Two electrons and a fixed charge of −0.5 in a trap: a moment bootstrap for the energy, and which identities to add

Electrons 1 and 2 move around a fixed centre of charge −0.5. Their distances from it are a and b, and from each other u, and ∇ acts on the coordinates of both. A harmonic trap of frequency 0.1 pulls both towards the centre. E is the ground-state energy. In atomic units
  H = −∇²/2 + V, with V = 1/(2a) + 1/(2b) + 1/u + a²/200 + b²/200.
A large variational calculation gives E ≈ 0.753905 (computed). The task is to prove a lower bound without a basis set.

Use Hylleraas's coordinates s = a + b, t = a − b and u. Let p = ab, and let c = (a² + b² − u²)/(2ab) be the cosine of the angle at the centre. So V = 1/u + s/(2p) + s²/400 + t²/400, and the configurations are |t| ≤ u ≤ s. The lowest state is unique and has no nodes, so it is a function of s, t and u that is even in t. With Δ = ∇²,
  |∇s|² = 2, |∇t|² = 2, |∇u|² = 2, ∇s·∇t = 0, ∇s·∇u = s(1 − c)/u, ∇t·∇u = t(1 + c)/u, Δs = 2s/p, Δt = −2t/p, Δu = 4/u.

Let ψ be the lowest state, ⟨X⟩ the mean of X with weight |ψ|², and g = ∇ ln ψ. For any function f, ⟨f(H − E)⟩ = 0, which after integrating by parts reads
  ⟨f|g|²/2 + f(V − E) − Δf/4⟩ = 0.
For any vector field Y, integrating by parts gives
  ⟨Y·g + div Y/2⟩ = 0,
where div(h∇v) = ∇h·∇v + hΔv. Here Y and ∇f must stay bounded near the charges, have no jumps, and grow at most like a power, so that no boundary term is left. The bootstrap keeps a few of these identities, forgets that they come from a wave function, and allows any probability distribution of the configuration and of g that satisfies them. The bound is the lowest energy of any allowed distribution. An identity that this distribution already satisfies can't improve it alone. One that it violates may not either, if other distributions tie with it. To prove a bound, add the identities with multipliers, so that f and Y become sums, and κ multiplies the virial theorem, ⟨|g|²/2 − V′/2⟩ = 0, where V′ is the derivative of V with respect to a dilation, which multiplies each term by its degree in length. Completing the square in g gives
  ⟨f(V − E) − κV′/2 − Δf/4 + div Y/2 − |Y|²/(2(f + κ))⟩ ≤ 0, provided that f ≥ 0 and f + κ ≥ 0.
So if the function in these brackets is nowhere negative with E₀ in place of E, then (E − E₀)⟨f⟩ ≥ 0, and E ≥ E₀. “Proved” means that this was verified rigorously for all configurations by Bernstein subdivision. Proved bounds are rounded down, and the gaps and their percentages come from the bounds and E as printed. Limits are for ε → 0⁺, and a vanishing probability can still add to a mean that is large there. The distributions are rounded, so they meet even the kept identities only to within about 3% of their terms.

Each round scans a list of 25 simple identities for single additions, taking each f with its matching Y. It also looks for groups, by adding all the identities up to some degree and, if they gain, dropping the least useful in turn. It sets aside additions that gain too little, are numerically doubtful, or would bring more than 8 new identities or 20 in all. Of the rest it keeps the one with the largest estimate of ln(old gap/new gap)/(n + 1), even if another has a better bound. Here n is the number of identities added, and the gap is to the computed E. Any other additions shown are picked afterwards, and only if their bounds are worse and don't nearly tie. The tests on the distributions also come afterwards, and play no part in the choice.

Start with (1) and (2):
  (1) f = 1: ⟨|g|²⟩/2 + ⟨1/u⟩ + ⟨s/p⟩/2 + ⟨s²⟩/400 + ⟨t²⟩/400 − E = 0.
  (2) Y = ∇s: ⟨∇s·g⟩ + ⟨s/p⟩ = 0.
With f = 1 and Y = 0.2∇s, E ≥ 0.584 is proved, which leaves a gap of 0.17 to the computed E.

Round 1. Some of the candidate identities:
  (3) Y = s∇u: ⟨s∇u·g⟩ + ⟨s(5 − c)/u⟩/2 = 0.
  (4) Y = ∇u: ⟨∇u·g⟩ + 2⟨1/u⟩ = 0.
  (5) Y = t∇t: ⟨t∇t·g⟩ + 1 − ⟨t²/p⟩ = 0.
  (6) f = s: ⟨s|g|²⟩/2 + ⟨s/u⟩ − ⟨s/p⟩/2 + ⟨s²/p⟩/2 + ⟨s³⟩/400 + ⟨st²⟩/400 − E⟨s⟩ = 0.
  (7) Y = s∇s: ⟨s∇s·g⟩ + 1 + ⟨s²/p⟩ = 0.
  (8) The virial theorem, from ⟨[H, G]⟩ = 0 for the generator G of dilations: ⟨|g|²⟩/2 + ⟨1/u⟩/2 + ⟨s/p⟩/4 − ⟨s²⟩/400 − ⟨t²⟩/400 = 0.
  (9) Y = u∇s: ⟨u∇s·g⟩ + ⟨s(1 − c)/u⟩/2 + ⟨su/p⟩ = 0.
Adding identities to those kept so far would give (computed):
  (3): no gain (meaning under about 1% of what is left to gain)
  (4), (5), (6) and (7): E ≥ 0.738
  (8): no gain
  (4): E ≥ 0.615
  (9): E ≥ 0.635
Keep (4), (5), (6) and (7). Leaving one of them out would give, for example (computed):
  (4), (5) and (7) alone: E ≥ 0.715
  (4), (5) and (6) alone: E ≥ 0.637
With f = 1 + 0.035s and Y = (0.09s − 0.41)∇s + 0.084t∇t − 0.2∇u, E ≥ 0.7372 is proved, which leaves a gap of 0.017.
The allowed distribution with the lowest energy is about this one (computed), which no wave function has:
  probability 0.72 at s = 11.29, t = 3.17, u = 8.52 (94° apart as seen from the centre), with g = −0.434∇s − 0.191∇t + 0.143∇u
  probability 0.28 at s = 6.3, t = 0, u = 6.3 (in line on opposite sides of the centre), with g = −0.129∇s + 0.164∇u

Round 2. Some of the candidate identities, tested on this distribution with E = 0.7372:
  (3) as above.
    Here the left side is −3.07 + 3.26 ≈ 0.19.
  (10) Y = u∇u: ⟨u∇u·g⟩ + 3 = 0.
    Here the left side is −2.29 + 3.00 ≈ 0.71.
  (9) as above.
    Here the left side is −3.96 + 0.79 + 3.48 ≈ 0.31.
Adding identities to those kept so far would give (computed):
  (3): E ≥ 0.7412
  (10): E ≥ 0.7427
  (9): E ≥ 0.7420
Keep (10). With f = 1 + 0.028s and Y = (0.08s − 0.33)∇s + 0.077t∇t + (0.012u − 0.3)∇u, E ≥ 0.7423 is proved, which leaves a gap of 0.012.
The allowed distribution with the lowest energy is about this one (computed), which no wave function has:
  probability 0.52 at s = 10.3, t = 0, u = 6.9 (84° apart as seen from the centre), with g = −0.383∇s + 0.169∇u
  probability 0.28 at s = 12.3, t = 4.9, u = 12.3 (in line on opposite sides of the centre), with g = −0.486∇s − 0.281∇t + 0.11∇u
  probability 0.2 at s = 5.8, t = 0, u = 5.8 (in line on opposite sides of the centre), with g = −0.115∇s + 0.198∇u

Round 3. Some of the candidate identities, tested on this distribution with E = 0.7423:
  (11) Y = su∇s: ⟨su∇s·g⟩ + ⟨s²(1 − c)/u⟩/2 + ⟨u⟩ + ⟨s²u/p⟩ = 0.
    Here the left side is −50.7 + 8.2 + 8.2 + 35.4 ≈ 1.1.
  (12) Y = tu∇t: ⟨tu∇t·g⟩ + ⟨t²(1 + c)/u⟩/2 + ⟨u⟩ − ⟨t²u/p⟩ = 0.
    Here the left side is −9.48 + 0 + 8.19 − 2.60 ≈ −3.89.
  (13) f = u: ⟨u|g|²⟩/2 − ⟨1/u⟩ + 1 + ⟨su/p⟩/2 + ⟨s²u⟩/400 + ⟨t²u⟩/400 − E⟨u⟩ = 0.
    Here the left side is 1.08 − 0.13 + 1.00 + 1.76 + 2.35 + 0.21 − 6.08 ≈ 0.19.
  (9) as above.
    Here the left side is −4.33 + 0.83 + 3.52 ≈ 0.02.
Adding identities to those kept so far would give (computed):
  (11): E ≥ 0.7436
  (12): E ≥ 0.7462
  (9) and (13): E ≥ 0.7460
Keep (12). With f = 1 + 0.023s and Y = (0.074s − 0.291)∇s + (0.0886t − 0.0013tu)∇t + (0.015u − 0.329)∇u, E ≥ 0.7459 is proved, which leaves a gap of 0.0080.
The allowed distribution with the lowest energy is about this one (computed), which no wave function has:
  probability 0.432 at s = 10.68, t = 3.86, u = 8.39 (97° apart as seen from the centre), with g = −0.401∇s − 0.241∇t + 0.163∇u
  probability 0.24 at s = 9.4, t = 0, u = 6 (79° apart as seen from the centre), with g = −0.333∇s + 0.197∇u
  probability 0.18 at s = 5.9, t = 0, u = 5.9 (in line on opposite sides of the centre), with g = −0.128∇s + 0.212∇u
  probability 0.13 at s = 14, t = 0, u = 14 (in line on opposite sides of the centre), with g = −0.564∇s + 0.09∇u
  probability 0.018 at s = 11.5, t = 4.1, u = 11.5 (in line on opposite sides of the centre), with g = −0.443∇s − 0.239∇t + 0.12∇u

Round 4. Some of the candidate identities, tested on this distribution with E = 0.7459:
  (14) f = su: ⟨su|g|²⟩/2 + ⟨s(c − 3)/u⟩/2 + ⟨s⟩ − ⟨su/p⟩/2 + ⟨s²u/p⟩/2 + ⟨s³u⟩/400 + ⟨st²u⟩/400 − E⟨su⟩ = 0.
    Here the left side is 12.3 − 2.0 + 10.0 − 1.7 + 17.5 + 27.8 + 1.5 − 64.4 ≈ 1.0.
  (11) as above.
    Here the left side is −52.3 + 7.8 + 8.2 + 34.9 ≈ −1.4.
  (15) Y = u²∇u: ⟨u²∇u·g⟩ + 4⟨u⟩ = 0.
    Here the left side is −35.3 + 32.6 ≈ −2.7.
  (16) f = t²: ⟨t²|g|²⟩/2 − 1 + ⟨t²/u⟩ + ⟨t²/p⟩ + ⟨st²/p⟩/2 + ⟨s²t²⟩/400 + ⟨t⁴⟩/400 − E⟨t²⟩ = 0.
    Here the left side is 0.93 − 1.00 + 0.79 + 0.27 + 1.45 + 1.94 + 0.25 − 5.03 ≈ −0.40.
  (17) Y = t²∇s: ⟨t²∇s·g⟩ + ⟨st²/p⟩ = 0.
    Here the left side is −3.86 + 2.89 ≈ −0.97.
  (8) as above.
    Here the left side is 0.108 + 0.066 + 0.114 − 0.262 − 0.017 ≈ 0.009.
  (18) Y = su∇u: ⟨su∇u·g⟩ + ⟨s(7 − c)⟩/2 = 0.
    Here the left side is −38.3 + 36.5 ≈ −1.8.
  (3) as above.
    Here the left side is −3.33 + 3.30 ≈ −0.03.
Adding identities to those kept so far would give (computed):
  (11) and (14): E ≥ 0.7464
  (8), (15), (16) and (17): E ≥ 0.7483
  (18): E ≥ 0.7464
  (3): E ≥ 0.7463
  (8): no gain
Keep (8), (15), (16) and (17). Leaving one of them out would give, for example (computed):
  (8), (15) and (16) alone: E ≥ 0.7474
With f = 1 + 0.014s + 0.00004t², Y = (−0.2753 + 0.07s − 0.001t²)∇s + (0.086t − 0.0016tu)∇t + (−0.358 + 0.025u − 0.0007u²)∇u and κ = 0.01, E ≥ 0.7481 is proved, which leaves a gap of 0.0058.

Round 5. Some of the candidate identities:
  (19) Y = u²∇s: ⟨u²∇s·g⟩ + ⟨s(1 − c)⟩ + ⟨su²/p⟩ = 0.
  (20) Y = st∇t: ⟨st∇t·g⟩ + ⟨s⟩ − ⟨st²/p⟩ = 0.
  (21) Y = s²∇s: ⟨s²∇s·g⟩ + 2⟨s⟩ + ⟨s³/p⟩ = 0.
  (22) f = s²: ⟨s²|g|²⟩/2 − 1 + ⟨s²/u⟩ − ⟨s²/p⟩ + ⟨s³/p⟩/2 + ⟨s⁴⟩/400 + ⟨s²t²⟩/400 − E⟨s²⟩ = 0.
Adding identities to those kept so far would give (computed):
  (19): E ≥ 0.7486
  (3), (11), (13), (20), (21) and (22): E ≥ 0.7508
  (3): E ≥ 0.7485
Keep (3), (11), (13), (20), (21) and (22). Leaving one of them out would give, for example (computed):
  (3), (11), (13), (20) and (21) alone: E ≥ 0.7501
  (3), (11), (13), (20) and (22) alone: E ≥ 0.7497
With f = 1 + 0.5743s + 0.2u + 0.008s² − 0.0078t², Y = (−0.427 − 0.13s + 0.04s² + 0.017su − 0.012t²)∇s + (0.1693t + 0.043st − 0.001tu)∇t + (−0.625 − 0.21s + 0.168u − 0.005u²)∇u and κ = 0.9, E ≥ 0.7506 is proved, which leaves a gap of 0.0033.
One more round was tried, but did not end in a better proved bound.

With 18 identities, the gap is 1.9% of the first one.